Weighted cluster bounds for the extended Hubbard model of poly(butadiynylene methine)

An infinite chain of C5H units is modelled by one π orbital on each of the sites A, B, C, D, E (carbon). Each cell's bonds, with the far end's cell offset in brackets, are of three types:
  α: A–B, C–D, with t = 3
  β: B–C, with t = 2.2
  γ: D–E, E–A(1), with t = 2.2
Each site has two bonds.

  H = Σ_bonds [−t T_ij + V q_i q_j] + Σ_sites (U/2) q_i²,

with T_ij = Σ_σ (c†_iσ c_jσ + h.c.) and q_i = n_i − 1. Here V = 3 and U = 10. Energies are in eV. There are n = 9/10 electrons per site, or 9/2 per cell (the neutral chain has 5 per cell, so it is doped), and e is the ground-state energy per site. How well do clusters of 2 to 7 sites bound e from below?

Bounds are rounded outwards (lower ones down, upper ones up), and levels are rounded down unless marked “about”. Unless stated otherwise, gaps and percentages come from the printed numbers.

Single bonds. Sharing each site's terms equally among its bonds writes H − μ Σ q_i, with μ = −7.6, as a sum of two-site operators h.
  α, 2 per cell (1 = A, 2 = B): h = −3 T_12 + 3 q_1 q_2 + 2.5(q_1² + q_2²) + 3.8(q_1 + q_2). With N = 0 to 4 electrons the lowest levels are 0.4, −4.3, 1 − √37 ≥ −5.0828, 3.3 and 15.6.
  β, 1 per cell (1 = B, 2 = C): h = −2.2 T_12 + 3 q_1 q_2 + 2.5(q_1² + q_2²) + 3.8(q_1 + q_2). The levels are 0.4, −3.5, 1 − 0.2√509 ≥ −3.5123, 4.1 and 15.6.
  γ, 2 per cell (1 = D, 2 = E): the same h as β.
A cell has ⟨Σ q_i⟩ = −0.5, so e ≥ [2 × (−5.0828) − 3.5123 + 2 × (−3.5123) + 7.6 × 0.5]/5 = −3.3805.

Upper bounds come from trial states. Uncorrelated sites, filled at random so as to minimize just the on-site terms, have energy 0.53. A Hartree–Fock state in a doubled cell (local spins up to 0.36, a net spin of 0.04 per site, densities that differ by up to 0.29 on equivalent sites) gives e ≤ −1.3194. Matrix-product states of bond dimension 16, 40 and 100 give e ≤ −1.6116, −1.6211 and −1.6231. A gap is the distance from a lower bound to −1.6231, relative to the energy 0.53 + 1.6231 = 2.1531 gained over the uncorrelated sites.

Anderson's clusters. Averaging a ground state over the lattice's symmetries keeps its energy and gives equivalent terms equal means. The equivalent sites are A ~ D and B ~ C. So if a cluster operator h has the same total coefficient, for each type of term, as one cell of H − μ Σ q_i, then 5e + 0.5μ = ⟨h⟩, which is at least the lowest level λ of h over all sectors of particle number and Sᶻ. Each bound has its own best μ, and a cluster's means refer to a mixture of the lowest states of h with the right density. Several clusters (I, II, …) may share h, and then their λ add. In equal sharing, each of them counts once for every symmetric copy that it has per cell. The table gives the lower bound on e when each total is shared equally, and when the shares are optimized. Sites are named by position, so B1 is site B of cell 1.
row | sites | bonds | largest sector | equal weights | optimized | gap | seconds
(a) | A0 B0 C0; C0 D0 E0 | 1α 1β; 1α 1γ | 9 | −2.3274 | −2.1162 | 23% | 0.2
(b) | B0 C0 D0 E0 | 1α 1β 1γ | 36 | −2.0061 | −1.9324 | 14% | 0.2
(c) | A0 B0 C0 D0 E0 | 2α 1β 1γ | 100 | −2.1744 | −1.8881 | 12% | 0.3
(d) | E0 A1 B1 C1 D1 E1 | 2α 1β 2γ | 400 | −1.7992 | −1.7992 | 8.2% | 0.3
(e) | A0 B0 C0 D0 E0 A1 B1 | 3α 1β 2γ | 1225 | −1.8476 | −1.7283 | 4.9% | 3
With equal weights (c) and (e) each lose to some smaller cluster.

Number the sites as listed, from 1. Row (a) has bonds α 12, β 23 in I and α 12, γ 23 in II. Its optimized weights, at μ = −2.79, round to
  h on I = −1.94 T_12 − 2.2 T_23 + 0.73 q_1² + 6.4 q_2² + 1.32 q_3² + 2.57 q_1 q_2 + 3 q_2 q_3 + 0.52 q_1 + 2.91 q_2 + 1.03 q_3.
  h on II = −4.06 T_12 − 4.4 T_23 + 9.27 q_2² + 2.28 q_1² + 5 q_3² + 3.43 q_1 q_2 + 6 q_2 q_3 + 5.06 q_2 + 1.64 q_1 + 2.79 q_3.
With 0, 1, 2, … electrons the lowest levels are about 9.56, −0.70, −3.926, −3.927, −3.24, 2.81, 18.48 on I; 16.49, −0.60, −8.048, −8.049, −4.57, 9.27, 35.47 on II. The proved minima give e ≥ [−3.9271 − 8.0494 + 2.79 × 0.5]/5 = −2.1163. A separate certificate, not shown, has less rounded coefficients, and its own minima over all particle numbers give −2.1162.

Row (b) has bonds α 23, β 12, γ 34. Its optimized weights, at μ = −3.36, round to
  h = −6 T_23 − 2.2 T_12 − 4.4 T_34 + 10 q_3² + 2.03 q_1² + 7.97 q_2² + 5 q_4² + 6 q_2 q_3 + 3 q_1 q_2 + 6 q_3 q_4 + 6.72 q_3 + 1.86 q_1 + 4.86 q_2 + 3.36 q_4.
The levels are about 23.20, 2.26, −9.10, −11.342, −11.341, −6.42, 2.22, 23.77, 56.80. The proved minimum gives e ≥ [−11.3420 + 3.36 × 0.5]/5 = −1.9324.

Row (c) has bonds α 12 34, β 23, γ 45. Its optimized weights, at μ = −2.9, round to
  h = −0.85 T_12 − 5.15 T_34 − 2.2 T_23 − 4.4 T_45 + 0.68 q_1² + 9.32 q_4² + 3.31 q_2² + 6.69 q_3² + 5 q_5² + 0.99 q_1 q_2 + 5.01 q_3 q_4 + 3 q_2 q_3 + 6 q_4 q_5 + 0.15 q_1 + 5.65 q_4 + 2.08 q_2 + 3.72 q_3 + 2.9 q_5.
The levels are about 25.50, 5.92, −5.23, −9.23, −10.891, −10.890, −9.72, −3.26, 5.77, 24.87, 54.50. The proved minimum gives e ≥ [−10.8910 + 2.9 × 0.5]/5 = −1.8882. A separate certificate with less rounded coefficients gives −1.8881.

Row (e) has bonds α 12 34 67, β 23, γ 45 56. In its certificate, at μ = −2.43, h is the sum over rows of the coefficient times the average of the operators.
operators | equal share | mean at equal shares (uncertified) | optimized coefficient, rounded
T_ij on α bonds, total −6:
  T_12 | 1/3 | 1.37 | −0.93
  T_34 | 1/3 | 1.09 | −4.11
  T_67 | 1/3 | 1.48 | −0.96
T_ij on γ bonds, total −4.4:
  T_45 | 1/2 | 1.28 | −2.85
  T_56 | 1/2 | 0.97 | −1.55
q_i² on A and D, total 10:
  q_1² | 1/3 | 0.30 | 0.93
  q_4² | 1/3 | 0.37 | 6.63
  q_6² | 1/3 | 0.35 | 2.44
q_i² on B and C, total 10:
  q_2² | 1/3 | 0.37 | 3.01
  q_3² | 1/3 | 0.41 | 6.2
  q_7² | 1/3 | 0.29 | 0.79
q_i q_j on α bonds, total 6:
  q_1 q_2 | 1/3 | −0.19 | 1.3
  q_3 q_4 | 1/3 | −0.15 | 3.87
  q_6 q_7 | 1/3 | −0.21 | 0.83
q_i q_j on γ bonds, total 6:
  q_4 q_5 | 1/2 | −0.18 | 3.66
  q_5 q_6 | 1/2 | −0.13 | 2.34
q_i on A and D, total 4.86:
  q_1 | 1/3 | −0.17 | 0.32
  q_4 | 1/3 | −0.01 | 3.41
  q_6 | 1/3 | −0.004 | 1.13
q_i on B and C, total 4.86:
  q_2 | 1/3 | −0.01 | 1.51
  q_3 | 1/3 | −0.18 | 3.17
  q_7 | 1/3 | −0.13 | 0.18
The terms that leave no choice add −2.2 T_23 + 5 q_5² + 3 q_2 q_3 + 2.43 q_5.
The levels are about 27.85, 12.47, 2.30, −3.30, −6.97, −8.82, −9.857, −9.854, −8.70, −6.50, −2.02, 4.69, 14.54, 30.34, 52.15. The proved minimum gives e ≥ [−9.8574 + 2.43 × 0.5]/5 ≥ −1.7285. A separate certificate with less rounded coefficients gives −1.7283. Equal weights let ⟨T_67⟩ exceed ⟨T_34⟩ by 0.39, and the optimum brings both to about 1.37.

Reweighting (e) gains 0.1193, or 53% of its gap at equal weights. By the unrounded bounds of separate runs, reweighting only T_ij gives 19% of that gain, only q_i² gives 14%, only q_i gives 13% and only q_i q_j gives 6%. Reweighting all but T_ij gives 69%, all but q_i² gives 35%, all but q_i gives 56% and all but q_i q_j gives 96%.

The gap 0.1052 of (e) splits among the terms of H by the difference of their uncertified means:
term | coefficient per site | mean in the bound | in the best trial state | part of the gap
T_ij on α bonds | −1.2 | 1.372 | 1.386 | −0.017
T_ij on β bonds | −0.44 | 0.967 | 0.829 | 0.061
T_ij on γ bonds | −0.88 | 1.043 | 0.974 | 0.061
q_i² on A and D | 2 | 0.343 | 0.338 | −0.010
q_i² on B and C | 2 | 0.347 | 0.339 | −0.016
q_i² on E | 1 | 0.320 | 0.317 | −0.003
q_i q_j on α bonds | 1.2 | −0.1867 | −0.1870 | −0.0004
q_i q_j on β bonds | 0.6 | −0.116 | −0.091 | 0.015
q_i q_j on γ bonds | 1.2 | −0.121 | −0.109 | 0.014

Result: −1.7283 ≤ e ≤ −1.6231 eV, a gap of 4.9%. The lower bound comes from the separate certificate for row (e). The best mean-field energy found, −1.3194, is too high by 0.3037 to 0.4089.